Density-matrix conditions for two tetrahedra that share a corner in the Hubbard model

The seven sites have one orbital each, and the 12 bonds are 1–2–3–4, 5–6–7, 1–3, 1–4, 1–5, 1–6, 1–7, 2–4 and 5–7. The Hamiltonian is H = −t Σ hᵢⱼ + U Σ nᵢ↑nᵢ↓, where hᵢⱼ = Σσ (c†ᵢσ cⱼσ + h.c.) hops along a bond. Here t = 1 and U = 8, so energies are in units of t.

We bound E₀, the lowest energy of this finite lattice model with seven electrons and any spin, by minimizing ⟨H⟩ under conditions that every two-electron density matrix obeys. The dual solutions are verified in interval arithmetic.

Bounds are rounded outwards (lower ones down, upper ones up, after a tiny safety margin that can shift even round values). Gaps, gains and their percentages come from the printed numbers.

The one-electron levels are −3.646, −2, 1 (four times) and 1.646, so seven free electrons leave an open shell, with three in the four orbitals at 1. The best determinant found gives E₀ ≤ −1.939 and a Lanczos vector of spin 1/2 over 1225 determinants gives E₀ ≤ −2.481, a correlation energy of 0.542.

Averaged over spin rotations and the 72 permutations of the sites that preserve H, the one- and two-electron density matrices have 49 distinct entries, which fix ⟨H⟩ and are tied by ⟨Σnᵢ⟩ = 7 and ⟨c†c(Σnᵢ − 7)⟩ = 0. Condition D asks for ⟨A†A⟩ ≥ 0 for every combination A of products cc, which gives blocks of 28 singlet and 21 triplet pairs. Alone, it lets all 21 electron pairs take the ground state of two electrons with the one-body terms divided by 6. That energy is at least −1.0234 for a singlet and −0.9410 for a triplet, so E₀ ≥ 21×(−1.0234) = −21.4914. This puts 5.95 electrons in one orbital.

Q does the same for c†c†, and G for c†c less a constant, with 49 charge and 49 spin operators. T1 and T2 ask for ⟨A†A + AA†⟩ ≥ 0 with A made of ccc or of c†cc, in which three-electron terms cancel; T2 has 343 spin-½ and 147 spin-3/2 operators. Symmetry splits the blocks further.

conditions | largest block | seconds | E₀ ≥ | gap/correlation energy
DQ | 11 | 0.04 | −4.338 | 343%
DG | 15 | 0.07 | −3.259 | 144%
DQG | 15 | 0.07 | −3.103 | 115%
DQG + T1 | 30 | 0.1 | −2.977 | 92%
DQG + T2 terms within a bond | 24 | 0.1 | −2.936 | 84%
DQG + T2 terms on any two sites | 39 | 0.1 | −2.831 | 65%
DQG + T1 + T2 | 93 | 0.6 | −2.655 | 32%
DQG at Sᶻ = ½, without the spin average | 29 | 0.2 | −3.002 | 96%

The optima found violate the missing conditions by these lowest eigenvalues, for A with a unit vector of coefficients over distinct products of spin orbitals.

optimum | Q (singlet, triplet) | G (charge, spin) | T1 (spin ½, 3/2) | T2 (spin ½, 3/2)
D | −2.3, −2.3 | −4.4, −15 | −2.4, −2.4 | −15, −15
DQ | imposed | −0.16, −0.52 | −0.15, −0.12 | −0.50, −0.56
DG | −0.11, −0.031 | imposed | −0.11, −0.031 | −0.18, −0.092
DQG | imposed | imposed | −0.079, −0.011 | −0.10, −0.13
DQG + T1 | imposed | imposed | imposed | −0.054, −0.075

A most violated T2 operator at the DQG optimum has 0%, 29% and 71% of its weight on one, two and three sites. Of the 0.448 that T1 and T2 gain together, T1 alone brings 28% and T2 within bonds 37%. Taking one block out of DQG lowers its unrounded bound by 0.396 for G's spin block, 0.196 for D's singlets, 0.149 for Q's singlets and 0.039 for G's charge block, and by under 0.001 for D's triplets or Q's triplets. Some of the uncertified optimal moments compare with the symmetry-averaged trial state's as follows.

moment | DQ | DQG | all five | trial state
⟨n₁⟩ | 0.992 | 0.975 | 0.990 | 1.006
⟨n₂⟩ | 1.001 | 1.004 | 1.002 | 0.999
⟨n₁↑n₁↓⟩ | 0.040 | 0.046 | 0.056 | 0.057
⟨n₂↑n₂↓⟩ | 0.029 | 0.038 | 0.038 | 0.033
⟨h₁₂⟩ | 0.482 | 0.457 | 0.399 | 0.343
⟨h₂₃⟩ | 0.528 | 0.428 | 0.422 | 0.411
⟨S₁·S₂⟩ | −0.297 | −0.130 | −0.154 | −0.148
⟨S₂·S₃⟩ | −0.379 | −0.139 | −0.201 | −0.229
natural occupation 3 | 0.737 | 0.790 | 0.790 | 0.793
natural occupation 4 | 0.737 | 0.790 | 0.790 | 0.793
natural occupation 5 | 0.737 | 0.790 | 0.790 | 0.793

As U varies, the first three rungs give these lower bounds.

U | best determinant | trial spin | E₀ ≤ | DQ | DG | DQG | last gap/correlation energy
−4 | −17.072 | 1/2 | −17.757 | −84.001 | −19.350 | −19.139 | 202%
1 | −6.906 | 1/2 | −6.948 | −7.207 | −7.113 | −7.051 | 245%
2 | −5.597 | 1/2 | −5.758 | −6.459 | −6.212 | −6.083 | 202%
4 | −3.553 | 1/2 | −4.075 | −5.478 | −4.864 | −4.690 | 118%
8 | −1.939 | 1/2 | −2.481 | −4.338 | −3.259 | −3.103 | 115%
16 | −0.992 | 1/2 | −1.335 | −3.140 | −1.853 | −1.769 | 127%